Slowest relaxation of a stirred mixture of 3 species

N particles react by
A + B ⇌ A + C, k = 3 forward, 3 back
A + B ⇌ B + C, k = 1 forward, 2 back
A + C ⇌ 2C, k = 1 forward, 2 back
2B ⇌ 2C, k = 1 forward, 1 back
at rates k·nn′/N, or k·n(n − 1)/N for like reactants. Bound the master equation's least nonzero decay rate Δ, over all compositions, as N → ∞.

All bounds are rounded outwards (lower ones down, upper ones up). The percentage width comes from the printed bounds.

Write dp/dt = −Hp/N. Detailed balance holds at A:B:C = 2:1:1, so H is similar to a sum of positive terms hᵢⱼ, one for each pair of particles. Two particles: H = [[4,−3,0,−2,0], [−3,4,0,0,−4], [0,0,2,0,−2], [−1,0,0,2,0], [0,−1,−2,0,6]] on AB,AC,BB,BC,CC; and H = 0 on any other pair. So a pair term has norm at most 8.419.

Upper bounds. The fractions obey a′ = −ab − ac + 2bc + 2c², b′ = −3ab + 3ac − 2b² + 2c², c′ = 4ab − 2ac + 2b² − 2bc − 4c². Near an equilibrium, linear observables are eigenfunctions up to an error of order 1/√N, so each nonzero eigenvalue x of the linearized dynamics is at least Δ. Among the species present, its matrix is minus the Jacobian. For absent species it is instead minus the rate matrix of one such particle in that background, which counts as lost when a reaction leaves two of them. For example, by composition A:B:C,
1:0:0 has [[0,0,0], [0,4,−3], [0,−3,4]], x(x − 1)(x − 7) = 0, so Δ ≤ 1.
2:1:1 has [[1,0,−2], [0,5,−5], [−1,−5,7]]/2, x(2x² − 13x + 10) = 0, so Δ ≤ (13 − √89)/4 ≤ 0.8916.

Lower bounds. H² sums products of pair terms that coincide (≥ 0), share one particle (T) or are disjoint (R ≥ 0). If T + tR ≥ κH for n particles and some fixed t, averaging over the n-subsets of N particles gives T + tR(n − 3)/(N − 3) ≥ κH(N − 2)/(n − 2). For large N the left side is at most H², so Δ ≥ κ/(n − 2). For n = 3, κ is the least generalized eigenvalue away from the zero mode. On the class of connected states on which H acts:
AAB,AAC,ABB,ABC,ACC,BBB,BBC,BCC,CCC: H = [[8,−6,0,−2,0,0,0,0,0], [−6,8,0,0,−4,0,0,0,0], [0,0,10,−3,−2,0,−4,0,0], [−2,0,−6,10,−6,0,0,−8,0], [0,−2,−2,−3,14,0,0,0,−12], [0,0,0,0,0,6,0,−2,0], [0,0,−2,0,0,0,6,0,−6], [0,0,0,−2,0,−6,0,10,0], [0,0,0,0,−2,0,−2,0,18]], T = [[50,−48,12,−24,24,0,0,16,0], [−48,50,0,18,−48,0,0,0,48], [6,0,68,−30,−14,0,−40,12,48], [−24,18,−60,94,−84,24,12,−96,36], [12,−24,−14,−42,148,0,24,12,−264], [0,0,0,2,0,24,0,−16,0], [0,0,−20,3,12,0,36,0,−96], [4,0,6,−24,6,−48,0,72,0], [0,4,8,3,−44,0,−32,0,228]], κ = −0.3652
That proves nothing.

Lower bounds on Δ as n grows. Knabe's version uses only the n-particle gap ε and the pair term's norm, and the other columns are κ/(n − 2):
n | largest matrix | gap ε of H ≥ | Knabe (ε − 8.419)/(n − 2) | t = 0 | t = 1 | t = 100 | seconds
3 | 9 | 2.721 | none | fails (≈ −0.37) | fails (≈ −0.37) | fails (≈ −0.37) | 0.02
4 | 14 | 3.076 | none | fails (≈ −0.18) | fails (≈ −0.14) | fails (≈ −0.0020) | 0.02
5 | 20 | 3.425 | none | fails (≈ −0.087) | fails (≈ −0.024) | 0.227 | 0.02
7 | 35 | 4.256 | none | none | 0.125 | 0.537 | 0.03
10 | 65 | 5.921 | none | 0.0560 | 0.276 | 0.774 | 0.04
15 | 135 | 9.765 | 0.103 | 0.0962 | 0.464 | 0.878 | 0.1
25 | 350 | 19.45 | 0.479 | 0.126 | 0.693 | 0.8880 | 1

So 0.8880 ≤ Δ ≤ 0.8916, a width of 0.40% of the upper bound. A worst state (uncertified) at n = 25, t = 100 has mean composition 50:25:25%, against 50:25:25% for the best equilibrium above.